Three charges, L = 1 with even parity: a moment bootstrap for the energy, and which identities to add

Particles 1, 2 and 3 move with masses 1, 1 and 4 and charges −1, −1 and 2, and their centre of mass is at rest. The distances of 1 and 2 from 3 are a and b, and from each other u. Throughout, ∇² stands for Σ∇ᵢ²/mᵢ and ∇f·∇g for Σ∇ᵢf·∇ᵢg/mᵢ, summed over the moving particles. E is the lowest level with orbital angular momentum 1 and even parity. In units with ħ = 1, in which the Coulomb energy of unit charges at unit distance is 1,
  H = −∇²/2 + V, with V = −2/a − 2/b + 1/u.
A large variational calculation gives E ≈ −0.565015 (computed), and the continuum for this symmetry starts at −0.4 (the symmetry rules out s orbitals). The task is to prove a lower bound without a basis set.

Use Hylleraas's coordinates s = a + b, t = a − b and u. Let p = ab, and let c = (a² + b² − u²)/(2ab) be the cosine of the angle at 3. So V = 1/u − 2s/p, and the configurations are |t| ≤ u ≤ s. The Cartesian coordinates x₁, y₁, x₂, y₂ are measured from 3. The lowest state with angular momentum 0 about the z axis is unique and has no nodes beyond those that its symmetry forces, so it is χ times a function of s, t and u that is even in t, where χ = x₁y₂ − y₁x₂. As ∇²χ = 0, ∇²(χf) = χΔf, where Δf = ∇²f + 2∇χ·∇f/χ. Then
  |∇s|² = 5/2 + c/2, |∇t|² = 5/2 − c/2, |∇u|² = 2, ∇s·∇t = 0, ∇s·∇u = s(1 − c)/u, ∇t·∇u = t(1 + c)/u, Δs = 5s/p, Δt = −5t/p, Δu = 8/u.

Let ψ be the lowest state, ⟨X⟩ the mean of X with weight |ψ|², and g = ∇ ln(ψ/χ). For any function f, ⟨f(H − E)⟩ = 0, which after integrating by parts reads
  ⟨f|g|²/2 + f(V − E) − Δf/4⟩ = 0.
For any vector field Y, integrating by parts gives
  ⟨Y·g + div Y/2⟩ = 0,
where div includes the weight |χ|², so that div(h∇v) = ∇h·∇v + hΔv. Here Y and ∇f must stay bounded near the charges, have no jumps, and grow at most like a power, so that no boundary term is left. The bootstrap keeps a few of these identities, forgets that they come from a wave function, and allows any probability distribution of the configuration and of g that satisfies them. The bound is the lowest energy of any allowed distribution. An identity that this distribution already satisfies can't improve it alone. One that it violates may not either, if other distributions tie with it. To prove a bound, add the identities with multipliers, so that f and Y become sums, and κ multiplies the virial theorem, ⟨|g|²/2 − V′/2⟩ = 0, where V′ is the derivative of V with respect to a dilation, which multiplies each term by its degree in length. Completing the square in g gives
  ⟨f(V − E) − κV′/2 − Δf/4 + div Y/2 − |Y|²/(2(f + κ))⟩ ≤ 0, provided that f ≥ 0 and f + κ ≥ 0.
So if the function in these brackets is nowhere negative with E₀ in place of E, then (E − E₀)⟨f⟩ ≥ 0, and E ≥ E₀. “Proved” means that this was verified rigorously for all configurations by Bernstein subdivision. Proved bounds are rounded down, and the gaps and their percentages come from the bounds and E as printed. Limits are for ε → 0⁺, and a vanishing probability can still add to a mean that is large there. The distributions are rounded, so they meet even the kept identities only to within about 3% of their terms.

Each round scans a list of 25 simple identities for single additions, taking each f with its matching Y. It also looks for groups, by adding all the identities up to some degree and, if they gain, dropping the least useful in turn. It sets aside additions that gain too little, are numerically doubtful, or would bring more than 8 new identities or 20 in all. Of the rest it keeps the one with the largest estimate of ln(old gap/new gap)/(n + 1), even if another has a better bound. Here n is the number of identities added, and the gap is to the computed E. Any other additions shown are picked afterwards, and only if their bounds are worse and don't nearly tie. The tests on the distributions also come afterwards, and play no part in the choice.

Start with (1) and (2):
  (1) f = 1: ⟨|g|²⟩/2 + ⟨1/u⟩ − 2⟨s/p⟩ − E = 0.
  (2) Y = ∇s: ⟨∇s·g⟩ + 5⟨s/p⟩/2 = 0.
With f = 1 and Y = 0.8∇s, E ≥ −0.96 is proved, which leaves a gap of 0.39 to the computed E.
The allowed distribution with the lowest energy is about this one (computed), which no wave function has:
  probability 1 at s = 2/ε, t = 1/ε, u = 1/ε (both far away, in line on the same side of 3), with g = −0.8∇s
  probability 0.48ε at s = 5 + ε, t = 5, u = 5 (particle 2 at 3, in line on the same side of 3), with g = −0.8∇s

Round 1. Some of the candidate identities, tested on this distribution with E = −0.96:
  (3) f = u: ⟨u|g|²⟩/2 − 2⟨1/u⟩ + 1 − 2⟨su/p⟩ − E⟨u⟩ = 0.
    Here the left side tends to +∞.
  (4) Y = u∇s: ⟨u∇s·g⟩ + ⟨s(1 − c)/u⟩/2 + 5⟨su/p⟩/2 = 0.
    Here the left side tends to −∞.
  (5) Y = t∇t: ⟨t∇t·g⟩ + ⟨5 − c⟩/4 − 5⟨t²/p⟩/2 = 0.
    Here the left side is 0 + 1.0 − 15.3 ≈ −14.3.
  (6) Y = ∇u: ⟨∇u·g⟩ + 4⟨1/u⟩ = 0.
    Here the left side is 0 + 0 ≈ 0.00.
  (7) The virial theorem, from ⟨[H, G]⟩ = 0 for the generator G of dilations: ⟨|g|²⟩/2 + ⟨1/u⟩/2 − ⟨s/p⟩ = 0.
    Here the left side is 0.960 + 0 − 0.960 ≈ 0.000.
  (8) Y = u∇u: ⟨u∇u·g⟩ + 5 = 0.
    Here the left side is 0 + 5.00 ≈ 5.00.
  (9) f = s: ⟨s|g|²⟩/2 + ⟨s/u⟩ − 5⟨s/p⟩/4 − 2⟨s²/p⟩ − E⟨s⟩ = 0.
    Here the left side tends to +∞.
  (10) Y = s∇s: ⟨s∇s·g⟩ + ⟨5 + c⟩/4 + 5⟨s²/p⟩/2 = 0.
    Here the left side tends to −∞.
Adding identities to those kept so far would give (computed):
  (3) and (4): no gain (meaning under about 1% of what is left to gain)
  (6): no gain
  (7): no gain
  (3), (4), (5) and (8): E ≥ −0.58
  (9) and (10): no gain
Keep (3), (4), (5) and (8). Leaving one of them out would give, for example (computed):
  (3), (4) and (5) alone: E ≥ −0.61
With f = 1 + 0.484u and Y = (0.82 + 0.29u)∇s − 0.1t∇t + 0.056u∇u, E ≥ −0.5802 is proved, which leaves a gap of 0.015.
The allowed distribution with the lowest energy is about this one (computed), which no wave function has:
  probability 1 at s = 6.47, t = 2.38, u = 4.8 (88° apart as seen from 3), with g = −0.666∇s + 0.072∇t − 0.081∇u
  probability 0.6ε at s = 1.6/ε, t = 0, u = 0.6/ε (both far away, 44° apart as seen from 3), with g = −0.599∇s − 0.12∇u

Round 2. Some of the candidate identities, tested on this distribution with E = −0.5802:
  (6) as above.
    Here the left side is −0.987 + 0.833 ≈ −0.154.
  (11) f = u²: ⟨u²|g|²⟩/2 − 5 + ⟨u⟩ − 2⟨su²/p⟩ − E⟨u²⟩ = 0.
    Here the left side tends to +∞.
  (12) Y = tu∇t: ⟨tu∇t·g⟩ + ⟨t²(1 + c)/u⟩/2 + ⟨u(5 − c)⟩/4 − 5⟨t²u/p⟩/2 = 0.
    Here the left side is 1.56 + 0.61 + 6.34 − 7.51 ≈ 1.00.
  (7) as above.
    Here the left side is 0.639 + 0.104 − 0.715 ≈ 0.028.
  (9) as above.
    Here the left side is 4.69 + 1.35 − 0.89 − 9.25 + 4.31 ≈ 0.21.
  (10) as above.
    Here the left side is −13.3 + 1.3 + 11.6 ≈ −0.4.
  (13) Y = t²∇s: ⟨t²∇s·g⟩ + 5⟨st²/p⟩/2 = 0.
    Here the left side is −10.1 + 10.1 ≈ 0.0.
Adding identities to those kept so far would give (computed):
  (9) and (10): no gain
  (6): E ≥ −0.5789
  (6), (7), (11), (12) and (13): E ≥ −0.5750
  (7): E ≥ −0.5784
Keep (6), (7), (11), (12) and (13). Leaving one of them out would give, for example (computed):
  (6), (7), (11) and (12) alone: E ≥ −0.5774
  (6), (11), (12) and (13) alone: E ≥ −0.5764
With f = 1 + 0.365u + 0.00036u², Y = (0.932 + 0.21u + 0.00009t²)∇s + (−0.09t − 0.0002tu)∇t + (0.059u − 0.1)∇u and κ = 0.3, E ≥ −0.5753 is proved, which leaves a gap of 0.010.
The allowed distribution with the lowest energy is about this one (computed), which no wave function has:
  probability 0.916 at s = 7.45, t = 2.48, u = 5.46 (88° apart as seen from 3), with g = −0.629∇s + 0.068∇t − 0.067∇u
  probability 0.076 at s = 3.5, t = 1.9, u = 1.9 (in line on the same side of 3), with g = −0.667∇s + 0.086∇t − 0.0061∇u
  probability 0.008 at s = 34.5, t = 30, u = 34.5 (in line on opposite sides of 3), with g = −0.577∇s + 0.203∇t − 0.14∇u
  probability 2.2ε⁴ at s = 1/ε² + 1/ε, t = 1/ε², u = 1/ε² + 1/ε (both far away, in line on opposite sides of 3), with g = −0.25∇s + 0.556∇t
  probability 0.58ε³ at s = 1/ε + ε, t = 1/ε, u = 1/ε (particle 2 at 3, particle 1 far away, in line on the same side of 3), with g = −0.25∇s + 0.556∇t
  probability 0.0034ε at s = 5 + ε, t = 0, u = ε (particles 1 and 2 together), with g = −0.717∇s + 0.077∇u

Round 3. Some of the candidate identities, tested on this distribution with E = −0.5753:
  (14) Y = u²∇s: ⟨u²∇s·g⟩ + ⟨s(1 − c)⟩ + 5⟨su²/p⟩/2 = 0.
    Here the left side is −61.0 + 7.1 + 56.6 ≈ 2.7.
  (9) as above.
    Here the left side is 4.17 + 1.41 − 0.85 − 9.37 + 4.24 ≈ −0.40.
  (10) as above.
    Here the left side is −12.3 + 1.3 + 11.7 ≈ 0.7.
  (15) Y = t²∇u: ⟨t²∇u·g⟩ + ⟨t²(5 + c)/u⟩ = 0.
    Here the left side is −16.6 + 6.9 ≈ −9.7.
  (16) f = su: ⟨su|g|²⟩/2 + ⟨s(c − 5)/u⟩/2 + ⟨s⟩ − 5⟨su/p⟩/4 − 2⟨s²u/p⟩ − E⟨su⟩ = 0.
    Here the left side is 27.9 − 3.4 + 7.4 − 4.2 − 58.0 + 28.5 ≈ −1.8.
  (17) Y = st∇t: ⟨st∇t·g⟩ + ⟨s(5 − c)⟩/4 − 5⟨st²/p⟩/2 = 0.
    Here the left side is 11.1 + 9.1 − 21.1 ≈ −0.9.
  (18) Y = su∇s: ⟨su∇s·g⟩ + ⟨s²(1 − c)/u⟩/2 + ⟨u(5 + c)⟩/4 + 5⟨s²u/p⟩/2 = 0.
    Here the left side is −78.1 + 4.7 + 6.8 + 72.5 ≈ 5.9.
Adding identities to those kept so far would give (computed):
  (14): E ≥ −0.5746
  (9), (10), (14), (15), (16), (17) and (18): E ≥ −0.5684
  (15): E ≥ −0.5748
  (9) and (10): no gain
Keep (9), (10), (14), (15), (16), (17) and (18). Leaving one of them out would give, for example (computed):
  (9), (10), (14), (15), (16) and (17) alone: E ≥ −0.5723
  (9), (10), (14), (15), (16) and (18) alone: E ≥ −0.5708
With f = 1 + 0.24s + 0.101u + 0.117su − 0.0796u², Y = (1.4615 + 0.2s + 0.0267u + 0.07su − 0.0053t² − 0.042u²)∇s + (−0.102t − 0.018st + 0.0107tu)∇t + (−0.36 + 0.0764u + 0.0027t²)∇u and κ = 1.3, E ≥ −0.5685 is proved, which leaves a gap of 0.0035.
One more round was tried, but did not end in a better proved bound.

With 18 identities, the gap is 0.88% of the first one, and 2.1% of the binding energy.